Lowest level of a dodecomino with free and repulsive walls

· A · · ·
B C D · ·
E F G H I
· J K L ·

In the union of these 12 unit squares, a particle has the energy ∫|∇ψ|² + ∮αψ², so that ∂ψ/∂n + αψ = 0 on the boundary. Here α = 0.5 along the left of A, the top of D and the right of I; and α = 0 (free, or Neumann) on every other wall. Bound the lowest eigenvalue λ, in the continuum. How does λ respond to a change of one wall?

Bounds are rounded outwards (lower ones down, upper ones up). Gaps come from the printed bounds.

A constant ψ gives λ ≤ (0.5×3)/12 = 1/8. Along a straight run of squares, the energy per unit probability is at least the lowest level of an interval with the same length and end coefficients.

direction | runs | length | α at the ends | level ≥
along x | A | 1 | 0, 0.5 | 0.4267
along x | BCD, JKL | 3 | 0, 0 | 0
along x | EFGHI | 5 | 0, 0.5 | 0.0521
along y | ACFJ | 4 | 0, 0 | 0
along y | BE, HL | 2 | 0, 0 | 0
along y | DGK | 3 | 0, 0.5 | 0.1085
along y | I | 1 | 0, 0 | 0

No square's two runs are cheaper than B's, so slicing gives only λ ≥ 0.

From above, try a piecewise bilinear ψ with these corner values:

 ·  9 12  ·  ·  ·
16 13 12 11  ·  ·
16 16 15 15 14 10
17 17 17 17 15 10
 · 18 18 17 17  ·

Summed over A to L, ∫|∇ψ|² = (46 + 36 + 60 + 76 + 6 + 16 + 24 + 28 + 124 + 6 + 4 + 16)/6 = 221/3 and ∫ψ² = (4780 + 8388 + 7086 + 6358 + 9804 + 9514 + 9228 + 8386 + 5464 + 11028 + 10714 + 9808)/36 = 50279/18. The integral of ψ² is 1064/3 where α = 0.5. So λ ≤ 4518/50279 ≤ 0.08986.

Hersch's method gives each shared edge its own number p, and adds p∫ψ² over that edge to the energy on one side and −p∫ψ² on the other, which changes nothing in total. Each square then separates into intervals with these Robin coefficients at their ends (α at walls), and λ is at least the lowest square's level. The table gives each interval's two coefficients and its ground state, with rounded constants and coordinates measured within the square, and adds up the exact levels, each rounded down.

square | x ends: ground state | y ends: ground state | level ≥
A | (0.5, 0): cos(0.653(1−x)) | (−0.31, 0): cosh(0.587(1−y)) | 0.4267 − 0.3449 = 0.0818
B | (0, 0.152): cos(0.380x) | (−0.061, 0): cosh(0.250(1−y)) | 0.1446 − 0.0623 = 0.0823
C | (−0.152, 0.112): cosh(0.240(1−x) + 0.50) | (−0.123, 0.31): cos(0.374y + 0.32) | −0.0578 + 0.1400 = 0.0822
D | (−0.112, 0): cosh(0.341(1−x)) | (−0.187, 0.5): cos(0.446y + 0.40) | −0.1164 + 0.1985 = 0.0821
E | (0, 0.022): cos(0.148x) | (0, 0.061): cos(0.244y) | 0.0218 + 0.0597 = 0.0815
F | (−0.022, 0.047): cos(0.154x + 0.14) | (−0.056, 0.123): cos(0.242y + 0.23) | 0.0237 + 0.0587 = 0.0824
G | (−0.047, 0.02): cosh(0.168(1−x) + 0.12) | (−0.061, 0.187): cos(0.332y + 0.18) | −0.0282 + 0.1099 = 0.0817
H | (−0.02, 0.274): cos(0.478x + 0.042) | (−0.14, 0): cosh(0.383(1−y)) | 0.2288 − 0.1468 = 0.0820
I | (−0.274, 0.5): sin(0.288(1−x) + 0.52) | (0, 0): 1 | 0.0827
J | (0, 0.027): cos(0.164x) | (0, 0.056): cos(0.234y) | 0.0267 + 0.0549 = 0.0816
K | (−0.027, 0.051): cos(0.150x + 0.18) | (0, 0.061): cos(0.244y) | 0.0224 + 0.0597 = 0.0821
L | (−0.051, 0): cosh(0.228(1−x)) | (0, 0.14): cos(0.366y) | −0.0519 + 0.1337 = 0.0818

Hence λ ≥ 0.0815, set by E. Subdividing tightens this. Each row below uses the optimal p on its grid for the lower bound, and Rayleigh–Ritz with piecewise biquadratic functions for the upper one. Graded parts grow as 1:3:5:… from both ends.

parts per side | numbers p | functions | lower | upper | gap/upper | time
1 | 15 | 67 | 0.0820 | 0.0856 | 4.2% | 9 ms
2 equal | 78 | 229 | 0.0836 | 0.0852 | 1.9% | 10 ms
4 graded | 348 | 841 | 0.08447 | 0.08490 | 0.51% | 20 ms
8 graded | 1464 | 3217 | 0.08474 | 0.08486 | 0.14% | 90 ms
16 graded | 6000 | 12577 | 0.084819 | 0.084849 | 0.035% | 0.5 s

With a single wall changed, the same two methods give these enclosures of λ, for seven of the 14 walls.

wall | α | lower | upper
left of A | 0.5 → 0 | 0.05550 | 0.05554
top of D | 0.5 → 0 | 0.05430 | 0.05435
right of I | 0.5 → 0 | 0.05333 | 0.05338
top of B | 0 → ∞ | 0.1741 | 0.1757
right of L | 0 → ∞ | 0.1797 | 0.1812
top of HI | 0 → ∞ | 0.2064 | 0.2106
right of D | 0 → ∞ | 0.1936 | 0.1985